Casimir bounds for Fe₄Gd as an edge-capped cubane

Sites 1, 2, 3, 4 are Fe³⁺ (s = 5/2); site 5 is Gd³⁺ (s = 7/2). H = Σ J Sᵢ·Sⱼ over 8 bonds (model values, cm⁻¹):
J = 60 on 1–2, 1–3, 1–4, 2–3, 2–4, 3–4
J = 1 on 1–5, 2–5
Bound E₀, the lowest of its 10,368 energies, by splitting H into solvable pieces.

Bounds are rounded outwards (lower ones down, upper ones up). Gaps, the slack and its shares come from the printed numbers.

If H is a sum of pieces, E₀ is at least the sum of their lowest eigenvalues. S(A) sums the spins on the sites A, so S(A)² = Σ s(s+1) + 2Σ Sᵢ·Sⱼ. Two such spins of sizes a and b, coupled to c (written a ⊗ b → c), have S(A)·S(B) = [c(c+1) − a(a+1) − b(b+1)]/2. Images are under the 4 symmetries generated by (3 4) and (1 2).

Minimizing each bond, E₀ ≥ −6×60×(5/2)×(5/2 + 1) − 2×(5/2)×(7/2 + 1) = −3172.5. That would need S₁·S(2,3,4,5) = −3×8.75 − 11.25 = −37.5, below its minimum −30.

A star is a site with some of its neighbours. A linear program shares the couplings among stars:
  S₁·S(2,3,4,5) ≥ −(5/2)×(11 + 1) = −30; likewise S₂·S(1,3,4,5)
  29 S₁·S(2,3,4) ≥ −29×(5/2)×(15/2 + 1) = −616.25; likewise S₂·S(1,3,4)
  30 S₃·S(1,2,4) ≥ −30×(5/2)×(15/2 + 1) = −637.5; likewise S₄·S(1,2,3)
Pairs in several pieces get their full J: 2×29 + 2×1 = 60 on 1–2; 30 + 29 + 1 = 60 on 1–3; 2×30 = 60 on 3–4 (and pairs equivalent by symmetry). So E₀ ≥ −2×30 − 2×616.25 − 2×637.5 = −2567.5. No weights do better: ⟨Sᵢ·Sⱼ⟩ = −6.25 on 1–2, 3–4; −7.5 on 1–3, 1–4, 2–3, 2–4; −8.75 on 1–5, 2–5 obeys all such inequalities at this energy. But it makes S(1,2,3,4)² = 35 + 2×(−2×6.25 − 4×7.5) = −50, below its minimum 0.

Adding triangles and tetrahedra:
  30 S(1,2,3,4)² ≥ 0
  S₅·S(1,2) ≥ −(7/2)×(5 + 1) = −21
Subtract the squares' s(s+1) terms, 120×8.75 = 1050. So E₀ ≥ −21 − 1050 = −1071. Bicliques such as S(1,2)·S(3,4,5) gain nothing.

S(A)², S(B)² and S(A)·S(B) commute, so mixed pieces are solvable too, bonded or not:
  S₅·S(1,2,3,4) + 30 S(1,2,3,4)² is least at 7/2 ⊗ 0 → 7/2: 0 + 30×0 = 0
  −S₃·S₅ ≥ −(5/2)×(7/2) = −8.75; likewise S₄·S₅
Pairs in several pieces get their full J: 1 − 1 = 0 on 3–5 (and pairs equivalent by symmetry). Subtract the squares' s(s+1) terms, 120×8.75 = 1050. So E₀ ≥ −2×8.75 − 1050 = −1067.5.

Any state's mean energy bounds E₀ from above. A collinear state with 3, 4, 5 down frustrates 1–2, 3–4 and gives −4×375 − 2×8.75 + 2×375 = −767.5. In a coupled state Sᵢ acts as gᵢS(A) (projection theorem), with g = 1 at first. Joining A to B adds the energy K times the product S(A)·S(B), where K = Σ J gᵢgⱼ over the bonds between them:
  Align S(1,4) to 5: g = 1/2, inner bonds 60×6.25 = 375.
  Align S(2,3) to 5: g = 1/2, inner bonds 60×6.25 = 375.
  S(1,4) with S(2,3), 5 ⊗ 5 → 0: product (0 − 30 − 30)/2 = −30, K = 4×60×(1/2)×(1/2) = 60, energy −1800.
So E₀ ≤ 2×375 − 1800 = −1050, with S = 7/2 carried by S₅.

method | certified E₀ | relative gap to −1052.56
8 bonds | ≥ −3172.5 | 201%
+ 31 stars | ≥ −2567.5 | 144%
+ 6 triangles and tetrahedra | ≥ −1071.0 | 1.8%
+ 6 bicliques | ≥ −1071.0 | 1.8%
3 pieces as above | ≥ −1067.5 | 1.4%
SDP, ⟨O†O⟩ ≥ 0 for O linear in the spins (5 moments, <0.1 s) | ≥ −1073.5 | 2.0%
SDP, O quadratic (27 moments, <0.1 s) | ≥ −1053.37 | 0.077%
collinear | ≤ −767.5 | 27%
coupled | ≤ −1050.0 | 0.24%
diagonalization (blocks ≤ 136, 0.1 s) | −1052.57 to −1052.56 | 0

Uncertified ⟨Sᵢ·Sⱼ⟩, averaged over images, in the ground state (coupled state in brackets): 6.25 (−7.50) on 1–2, −7.49 (−0.63) on 1–3, −2.50 (0.00) on 1–5, 6.25 (−7.50) on 3–4. The last split's slack, −1052.56 + 1067.5 = 14.94, divides among its pieces by how far their means in that state (from unrounded correlations) exceed their minima:
piece | mean | minimum | share with images
−S₃·S₅ | −2.48 | −8.75 | 84%
S₅·S(1,2,3,4) + 30 S(1,2,3,4)² | 2.4 | 0 | 16%

Diagonalization finds S = 7/2 for the ground state. It puts other total spins, led by 5/2, above −1003.9, so at least 48.66 cm⁻¹ higher.